Ring puckering of 3-methylenecyclobutanone

Let x measure the puckering of the four-membered ring in 3-methylenecyclobutanone (SMILES C=C1CC(=O)C1), as mass-weighted distance from planarity along a relaxed path, in units of 2.9 √u Å. In cm⁻¹, on the whole line,

H = −2 d²/dx² + V, V = 146.3x² + 193.5x⁴.

V was fitted to MP2/def2-TZVP energies for |x| ≤ 1.3 (rms error 3 cm⁻¹); the rounded numbers define H. Bound the lowest even and odd levels, E₀ and E₁, and their difference δ. All claims are about this model, not about experiment.

Bounds, including derived ones and any figure marked "at most", are rounded outwards (lower ones down, upper ones up). Widths, ratios and the percentage come from the printed numbers.

V has a single minimum, at x = 0, with harmonic quantum 34.21. A tangent to V as a function of x² is an oscillator that lies under it:

V ≈ −0.484 + 165.65x² + 193.5(x² − 0.05)².

Dropping the last term gives E₀ ≥ 17.71, from −0.484 + √(2·165.65). That falls short of the best upper bound below by 5.5% of the zero-point energy, 18.74. The tangent at x² = 0.15 gives E₁ ≥ 56.29, from −4.354 + 3√(2·204.35).

Bazley and Fox keep part of what was dropped: R² ≥ RPR for any projector P. For that take

V = −44.5824 + 332.06x² + 193.5(x² − 0.48)².

Its oscillator has states |n⟩ at −44.5824 + 25.7705(2n + 1), and R = x² − 0.48 has ⟨n|R|n⟩ = 0.03880(2n + 1) − 0.48 and ⟨n + 2|R|n⟩ = 0.03880√((n + 1)(n + 2)). The rest of V is 193.5R². With P on the first N states of a given parity, only finitely many levels move. For N = 1, R|0⟩ = −0.4412|0⟩ + 0.05488|2⟩, so the even block is

[18.854, −4.685; −4.685, 84.853],

with lowest eigenvalue at least 18.52; the first unmoved even level is 187.4. The smaller of the two bounds E₀, and is already above the tangent bound. Upper ends in the table are Ritz values in the same N + 1 states.

N | E₀ | E₁ | δ | width/final δ | time
1 | [18.52, 18.74] | [57.7, 58.9] | [38.9, 40.4] | 0.037 | 8 ms
2 | [18.705, 18.738] | [58.758, 58.843] | [40.02, 40.14] | 0.0030 | 8 ms
3 | [18.73642, 18.73655] | [58.8375, 58.8397] | [40.1009, 40.1033] | 6.0×10⁻⁵ | 9 ms
4 | [18.736490, 18.736538] | [58.83938, 58.83954] | [40.10284, 40.10305] | 5.2×10⁻⁶ | 9 ms
5 | [18.73653502, 18.73653596] | [58.839516, 58.839531] | [40.102980, 40.102996] | 4.0×10⁻⁷ | 9 ms

The two brackets separate at N = 1. At N = 2 the lower bound on E₀ is off by at most 0.032 and the upper one by at most 0.0015. The last row also gives E₂ in [103.54806, 103.54825] and E₃ in [151.86683, 151.86708]. So the fundamental of 3-methylenecyclobutanone is 1.172 times the harmonic one, and the next spacing, in [44.70852, 44.70874], is provably larger than δ.

With the same V and other masses, and R chosen afresh for each:

change | kinetic coefficient | N | E₀ | δ | lower end/40.102980
D for H throughout | 1.61 | 5 | [16.6811, 16.6812] | [35.543, 35.544] | 0.886
T for H throughout | 1.36 | 5 | [15.2453, 15.2454] | [32.374, 32.375] | 0.807

Gaps and ratios use the printed bounds unless stated. Intermediate decimals and uncertified values are each rounded from full precision. The final bounds are the row N = 5, and the worked block is the row N = 1.